Exact dimer ground states of a spin-½ chain with two dimers per cell

Each cell n ∈ ℤ has spins aₙ, bₙ, cₙ and dₙ of length ½ (ħ = 1), in that order. With Tₙ = aₙ + bₙ and Uₙ = cₙ + dₙ,

H = D + λV, D = Σₙ [0.5 Tₙ² + 0.5 Uₙ²], V = Σₙ [bₙ·Tₙ₊₁ + 2 cₙ·Tₙ + bₙ₊₁·Uₙ].

Singlets on these dimers have energy 0. Bracket the range −λ₋ ≤ λ ≤ λ₊ in which no state is lower.

Bounds are rounded outwards (lower ones down, upper ones up), but values after ≈ are rounded to the nearest. Percentages come from the printed bounds.

If C is a spin, or a sum of spins, outside a dimer of total spin T, and has length at most ℓ, then −r T²/2 ≤ C·T ≤ ℓ T²/2, with r = 1 for ℓ = ½ and ℓ + 1 otherwise, the triplet being the worst case. H ≥ 0 as long as each dimer's term in D pays for its terms in λV.

For λ > 0, the terms of V, grouped by dimer, obey (bₙ₋₁ + cₙ)·Tₙ + cₙ·Tₙ ≥ −(2 + 1) Tₙ²/2 and bₙ₊₁·Uₙ ≥ −Uₙ²/2, so λ₊ ≥ 1/3. H is also the sum of the translates of

0.25 T₁² + 0.25 T₂² + 0.5 U₁² + λ[b₁·T₂ + 1.75 c₁·T₁ + 0.25 c₂·T₂ + b₂·U₁],

which on a₁…c₂ first turns negative at |λ| = 0.4738 for total spin ½, 0.5337 for 3/2 and 1.3347 for 5/2 (and no sooner for any other), so λ₊ ≥ 0.473.

Any state with ⟨λV⟩ < 0 wins once |λ| > ⟨D⟩/|⟨V⟩|. Trial states that gained little or nothing are left out. As a product state that repeats every cell, couple a₁ with c₁ to a singlet, so that ⟨a₁·c₁⟩ = −3/4; likewise d₁ with b₂. Per cell this has ⟨D⟩ = 3/2 and ⟨V⟩ = −9/4, so λ₊ ≤ 2/3. The best state of a finite run, with singlets elsewhere, gives λ₊ ≤ 0.5961 on a₁…d₂ (total spin 0), 0.5869 on a₁…b₃ (0) and 0.5574 on a₁…d₃ (0). Matrix-product states of bond dimension χ give λ₊ ≤ 1.3436/2.4197 ≤ 0.5553 (χ = 4), 1.1766/2.1793 ≤ 0.5399 (χ = 8), 0.8327/1.5645 ≤ 0.5323 (χ = 16) and 0.8143/1.5335 ≤ 0.5311 (χ = 32). The shares printed above for a₁…c₂ are rounded, so its optimized bound below is higher. Sharing each term among its copies in a cluster, equally or optimally, gives these lower bounds on λ₊:

best cluster tried of each length | equal shares | optimized | short of 0.5311 by | time
a₁…b₂ | 0.461 | 0.464 | 13% | 0.03 s
a₁…c₂ | 0.361 | 0.475 | 11% | 0.04 s
c₁…b₃ | 0.385 | 0.478 | 10% | 0.05 s
b₁…b₃ | 0.311 | 0.487 | 8.3% | 0.06 s
a₁…b₃ | 0.443 | 0.504 | 5.1% | 0.2 s
d₁…b₄ | 0.443 | 0.504 | 5.1% | 0.6 s
a₁…d₃ | 0.474 | 0.506 | 4.7% | 3 s

So 0.506 ≤ λ₊ ≤ 0.5311. The lower bound comes from the row a₁…d₃, and the upper from the state with χ = 32, by separate certificates that are not printed.

For λ < 0, the terms of −V, grouped by dimer, obey −(bₙ₋₁ + cₙ)·Tₙ − cₙ·Tₙ ≥ −(1 + 1/2) Tₙ²/2 and −bₙ₊₁·Uₙ ≥ −(1/2) Uₙ²/2, so λ₋ ≥ 2/3. H is also the sum of the translates of

0.325 T₁² + 0.175 T₂² + 0.5 U₁² + λ[b₁·T₂ + 2 c₁·T₁ + b₂·U₁],

which on a₁…b₂ first turns negative at |λ| = 5.9224 for total spin 0, 0.8170 for 1, 0.811997 for 2 and 1.0000 for 3, so λ₋ ≥ 0.811.

As a product state that repeats every cell, couple a₁ + c₁ (spin 1) with d₁ to total spin ½, pointing up, so that, for example, ⟨a₁·d₁⟩ = −1/2, ⟨aᶻ₁⟩ = 1/3 and ⟨dᶻ₁⟩ = −1/6; point b₁ up. Per cell this has ⟨D⟩ = 7/6 and ⟨V⟩ = 4/3, so λ₋ ≤ 7/8 ≈ 0.8750. Matrix-product states give λ₋ ≤ 1.2268/1.4760 ≤ 0.8312 (χ = 4) and 1.2001/1.4530 ≤ 0.826 (χ = 8). The shares printed above for a₁…b₂ are rounded, so its optimized bound below is higher. Clusters give these lower bounds on λ₋:

best cluster tried of each length | equal shares | optimized | short of 0.826 by | time
a₁…b₂ | 0.727 | 0.812 | 1.7% | 0.03 s
d₁…b₃ | 0.727 | 0.812 | 1.7% | 0.03 s
a₁…d₂ | 0.729 | 0.812 | 1.7% | 0.06 s
b₁…b₃ | 0.509 | 0.813 | 1.6% | 0.09 s
a₁…b₃ | 0.666 | 0.8179 | 0.98% | 0.2 s
d₁…b₄ | 0.666 | 0.8179 | 0.98% | 0.8 s
a₁…d₃ | 0.757 | 0.8182 | 0.94% | 4 s

So 0.8182 ≤ λ₋ ≤ 0.826. The lower bound comes from the row a₁…d₃, and the upper from the state with χ = 8, by separate certificates that are not printed.